Supersymmetric fermions on a graph of six sites and twelve bonds

Spinless fermions may not occupy both ends of a bond, and the bonds are 1–2, 1–3, 1–4, 2–3, 2–4, 2–5, 2–6, 3–4, 3–5, 3–6, 4–5, 4–6. Pᵢ projects on the states with all neighbours of i empty, and H = Σᵢ λᵢ²Pᵢ + Σ λᵢλⱼ(Pᵢc†ᵢcⱼPⱼ + h.c.), the second sum over bonds. Find the lowest eigenvalue E₀, and the particle numbers N at which it occurs, for
  (a) λ = (1, 1, 1, 1, 1, 1)
  (b) λ = (2, 1, 1, 1, 2, 2)
  (c) λ = (1, 1, 2, 1, 1, 1)
  (d) λ = (2, 2, 1, 1, 2, 2)

(a) Q = Σ λᵢcᵢPᵢ has Q² = 0 and QQ† + Q†Q = H. So H ≥ 0, and Q pairs every state of positive energy with one of the other parity. Counting configurations by N gives Witten's index 1 − 6 + 3 − 1 = −3, so E₀ = 0. With kets listing the occupied sites, created in ascending order, Q|i⟩ = λᵢ|∅⟩ and
  Q|15⟩ = −|1⟩ + |5⟩; Q|16⟩ = −|1⟩ + |6⟩; Q|56⟩ = −|5⟩ + |6⟩
  Q|156⟩ = |15⟩ − |16⟩ + |56⟩
On N = 1 to 3, Q has the ranks 1, 2, 1, whatever the λ, as rescaling each ket by the product of its λᵢ shows. A sector has as many zero-energy states as configurations, minus the ranks of Q into it and out of it. At N = 1 the number of zero-energy states is 6 − 1 − 2 = 3, such as −|2⟩ + |3⟩. On that state Q gives the coefficients −1 + 1 on |∅⟩, and Q† finds no free site. All these sums vanish. So E₀ = 0, and it occurs only at N = 1.

(b) Now
  Q|15⟩ = −2|1⟩ + 2|5⟩; Q|16⟩ = −2|1⟩ + 2|6⟩; Q|56⟩ = −2|5⟩ + 2|6⟩
  Q|156⟩ = 2|15⟩ − 2|16⟩ + 2|56⟩
On N = 1 to 3, Q has the ranks 1, 2, 1. At N = 1 the number of zero-energy states is 6 − 1 − 2 = 3, such as −|2⟩ + |3⟩. On that state Q gives the coefficients −1 + 1 on |∅⟩, and Q† finds no free site. All these sums vanish. So E₀ = 0, and it occurs only at N = 1.

(c) Now
  Q|15⟩ = −|1⟩ + |5⟩; Q|16⟩ = −|1⟩ + |6⟩; Q|56⟩ = −|5⟩ + |6⟩
  Q|156⟩ = |15⟩ − |16⟩ + |56⟩
On N = 1 to 3, Q has the ranks 1, 2, 1. At N = 1 the number of zero-energy states is 6 − 1 − 2 = 3, such as −|2⟩ + |4⟩. On that state Q gives the coefficients −1 + 1 on |∅⟩, and Q† finds no free site. All these sums vanish. So E₀ = 0, and it occurs only at N = 1.

(d) Now
  Q|15⟩ = −2|1⟩ + 2|5⟩; Q|16⟩ = −2|1⟩ + 2|6⟩; Q|56⟩ = −2|5⟩ + 2|6⟩
  Q|156⟩ = 2|15⟩ − 2|16⟩ + 2|56⟩
On N = 1 to 3, Q has the ranks 1, 2, 1. At N = 1 the number of zero-energy states is 6 − 1 − 2 = 3, such as −|2⟩ + 2|3⟩. On that state Q gives the coefficients −2 + 2 on |∅⟩, and Q† finds no free site. All these sums vanish. So E₀ = 0, and it occurs only at N = 1.